Random isotopes in a harmonic chain of fused hexagons: the zero-point energy

Atoms of mass 1 on the infinite chain of fused hexagons (two legs ABAB…, with rungs between the A sites) have one displacement x each. An A site (1/2 of all) has 2 leg bonds and 1 rung bond, and a B site has 2 leg bonds. A bond costs ½K(x_i − x_j)², with K = 2 (leg) and 1 (rung), and each site has a tether 2x². Independently, with probability 1/2, each B atom has its mass multiplied by 3.
Bound the quantum ground-state energy per atom, e, with ħ = 1.

Bounds and ranges, including those in percent, are rounded outwards (lower ends down, upper ends up). Gaps and other percentages come from the printed bounds.

Let ξ = 1 or 1/3 be the factor on a B atom's inverse mass, so that ξ_k = ⟨ξᵏ⟩ = 2/3, 5/9, 14/27, 41/81. With D the force-constant matrix in mass-weighted coordinates, e = ½ tr √D per atom. This is 1.434354 to 1.434355 if every ξ = 1, and 1.141402 to 1.141403 if every ξ = 1/3. It is jointly concave in the ξ's and, as a trace norm, jointly convex in their square roots. By Jensen's inequality, the uniform crystal with ξ = 2/3 gives e ≤ 1.3069, and that with ξ = 0.622 ≤ ⟨√ξ⟩² gives e ≥ 1.2875. With Φ the force constants, D has the spectrum of D′ = √Φ M⁻¹ √Φ, which is linear in the ξ's. Raising one ξ lowers D′^(−1/2), and with it the slope of e in any other, so e is also concave in the probability. Two pure domains thus give e ≥ 1/2 × 1.434354 + 1/2 × 1.141402 ≥ 1.2878.

At most μ₀ = 1 mode per atom can have ω > 0. The moments μ_k = tr Dᵏ per atom are sums over closed walks on the atoms. Staying has the weight 9/m on A and 8/m on B, and stepping along a bond −K/m. Using one B atom j times brings a factor ξ_j:
μ₁ = 9/2 + 4ξ₁ = 43/6
μ₂ = 41 + 8ξ₁ + 32ξ₂ = 577/9
μ₃ = 378 + 108ξ₁ + 96ξ₂ + 256ξ₃ = 17174/27
μ₄ = 3524 + 1312ξ₁ + 1216ξ₂ + 32ξ₁² + 1024ξ₃ + 2048ξ₄ = 539140/81

Now 2e sums ω over the modes, and μ_k sums ω²ᵏ. By Hölder's inequality, e ≤ ½√(μ₀μ₁) ≤ 1.3386 and e ≥ ½√(μ₁³/μ₂) ≥ 1.1980. Polynomials that are nonnegative for ω ≥ 0 and have no odd power beyond ω, summed over the modes, do better:
(ω − 2)²(ω − 3.5)²(ω² + 11ω + 37.25) = ω⁶ − 39.5ω⁴ + 850.3125ω² − 2329.25ω + 1825.25 ≥ 0, so 4658.5e ≤ 1825.25μ₀ + 850.3125μ₁ − 39.5μ₂ + μ₃, or e ≤ 1.2929.
ω(ω − 3)⁴(ω³ + 12ω² + 52.2ω + 86.4) = ω⁸ − 37.8ω⁶ + 567ω⁴ − 5103ω² + 6998.4ω ≥ 0, so 13996.8e ≥ 5103μ₁ − 567μ₂ + 37.8μ₃ − μ₄, or e ≥ 1.2580.

Such polynomials with n double roots need the moments up to μ_2n, and the best roots are Gauss nodes. The moments are exact, from an expansion in the fluctuations of ξ with the listed number of terms.
n | μ_2n/μ_(2n−1) | terms | e ≥ | e ≤ | gap/upper bound | seconds from n − 1 to n
2 | 10.5 | 88 | 1.2696 | 1.2914 | 1.7% | 0.002
3 | 11.1 | 224 | 1.2847 | 1.2882 | 0.27% | 0.003
4 | 11.4 | 510 | 1.28756 | 1.28791 | 0.027% | 0.003
5 | 11.6 | 1057 | 1.287836 | 1.287889 | 0.0041% | 0.006
6 | 11.8 | 2133 | 1.287872 | 1.287886 | 0.0011% | 0.007
7 | 11.9 | 4141 | 1.287881 | 1.287885 | 0.00031% | 0.01
In all, 1.287881 ≤ e ≤ 1.287885.

The random mixture lies 0.0001% to 0.0006% above two pure domains, so zero-point motion strictly favours demixing. At other probabilities, with n = 15:
probability | μ₁ | μ₂ | e ≥ | e ≤ | excess over domains
0.1 | 247/30 | 3493/45 | 1.405061 | 1.405062 | 0.00008% to 0.00023%
0.25 | 47/6 | 653/9 | 1.361120 | 1.361121 | 0.0002% to 0.0004%
0.75 | 6.5 | 167/3 | 1.214644 | 1.214645 | 0.0002% to 0.0005%
0.9 | 6.1 | 50.6 | 1.170699 | 1.170700 | 0.00006% to 0.00024%